Sum-rule bounds on the polarizability of CuCN

CuCN is linear, in the order Cu–C–N along z. It has Cu–C = 1.84 Å and C–N = 1.17 Å. Ĥ is the Coulomb Hamiltonian of 8 electrons (34 more are frozen) in 8 orbitals: 10σ² 11σ² 4π⁴ of Hartree–Fock (RHF) in def2-TZVPD, and the 4 virtual combinations spanning their coupled response to an electric field along z. Its rounded integrals define a finite-basis problem, not the continuum one. Energies are in Eh, with totals counted from E(RHF) = −1731.275 Eh. The Fock levels are 10σ −0.532 (60% on N), 11σ −0.445, 4π −0.412 (54% on N), v₁ 0.110 (79% on Cu), v₂ 0.161 and v₃ 0.471. Percentages are uncertified weights of orbitals on atoms and, below, of vectors in excitations i → a of the RHF determinant (only the largest are listed).

ψ is the lowest of 492 ¹A₁ states (in C₂v). An excited state n, at ω above it, has strength s = |⟨n|Z|ψ⟩|², where Z sums the electrons' coordinates. Bound α_zz = 2Σs/ω in atomic units, from the sums m_k = Σsωᵏ, which are expectation values in ψ, and a sharp floor under ω. Bounds are rounded outwards. Widths are taken from the printed bounds; other table entries, intermediate steps and diagnostics use unrounded values.

Z takes ψ into 491 excited ¹A₁ states, as 65% 4π → v₂, 20% 11σ → v₁ and 7.5% 10σ → v₃. The lowest (82% 11σ → v₁) has ω ≥ Δ = 0.276. Both ψ and Δ come from an untimed diagonalization, and are then verified. The sums are m₀ = 6.42766, m₁ = 2.67451, m₂ = 1.19500 and m₃ = 0.597188. Putting every ω at Δ gives Unsöld's α_zz ≤ 2m₀/Δ = 12.855/0.276 ≈ 46.6. The mean is a₁ = m₁/m₀ = 0.41609, so by convexity α_zz ≥ 12.855/0.41609 ≈ 30.8. With the variance b₁² = m₂/m₀ − a₁² ≈ 0.01278, the worst case is a 2×2 matrix with elements a₁, b₁ and a* that has one level at Δ. That needs a* = 0.276 + 0.01278/(0.41609 − 0.276) ≈ 0.3672, so α_zz ≤ 12.855/(0.41609 − 0.01278/0.3672) ≈ 33.8. From m₃ the true element is a₂ ≈ 0.8005, and 12.855/(0.41609 − 0.01278/0.8005) ≈ 32.12 is a lower bound again. In general the sums through m_2k fix k Lanczos steps, and α_zz = 2m₀/(a₁ − b₁²/(a₂ − b₂²/…)). As the derivatives of 1/ω alternate in sign, this is too low when cut off after a_k (Gauss), and too high when closed by the a* that puts a pole at Δ (Radau):
k | a_k | b_k | a* | α_zz ≥ | ≤ | width/middle
1 | 0.4161 | 0.1131 | 0.3672 | 30.8 | 33.8 | 9.3%
2 | 0.8005 | 0.4361 | 0.7148 | 32.12 | 32.78 | 2.0%
3 | 1.098 | 0.5753 | 1.139 | 32.48 | 32.68 | 0.61%
4 | 1.615 | 0.7616 | 1.493 | 32.599 | 32.652 | 0.16%
5 | 2.011 | 0.9443 | 2.000 | 32.633 | 32.649 | 0.049%
6 | 2.665 | 1.102 | 2.101 | 32.6436 | 32.6474 | 0.012%

The 6 steps take 3 ms. At k = 2, Gauss puts the rounded strengths 5.984 at 0.385 and 0.444 at 0.831, and Radau 1.586 at 0.276, 4.768 at 0.451 and 0.073 at 1.205. The uncertified spectrum's main lines are 1.25 at 0.276 (82% 11σ → v₁), 0.245 at 0.376 (77% 10σ → v₁) and 4.58 at 0.430 (90% 4π → v₂). Radau's pole at Δ gives 35% of its bound, and the real level 28% of α_zz. The upper side has 20% of the unrounded slack. The oscillator strengths sum to 2m₁ = 5.35, against 8 active electrons.

For comparison, coupled Hartree–Fock with all electrons and all of def2-TZVPD gives α_zz = 38.4 (uncertified). At a frequency ν < 0.276, 2/ω becomes 1/(ω − ν) + 1/(ω + ν). At k = 6, the ν² coefficient of α_zz lies in [244.92, 245.61], and α_zz(ν) in:
ν | k = 1 | k = 2 | k = 6
0.083 | [32.1, 36.0] | [33.6, 34.7] | [34.444, 34.456]
0.17 | [37.0, 46.9] | [39.6, 43.4] | [42.43, 42.55]
0.25 | [48.3, 122.6] | [54.8, 94.8] | [80.6, 86.4]

Changing C–N from 1.17 Å, with new orbitals:
C–N | Δ | m₀ | a₁ | b₁ | α_zz at k = 1 | at k = 6
1.00 Å | 0.264 | 5.666 | 0.4585 | 0.124 | [24.7, 27.5] | [26.8700, 26.8738]
1.30 Å | 0.248 | 7.140 | 0.3893 | 0.106 | [36.6, 40.3] | [38.2743, 38.2840]
1.40 Å | 0.223 | 7.745 | 0.3731 | 0.103 | [41.5, 46.0] | [43.175, 43.189]

So α_zz rises at each step from 1.00 Å to 1.40 Å.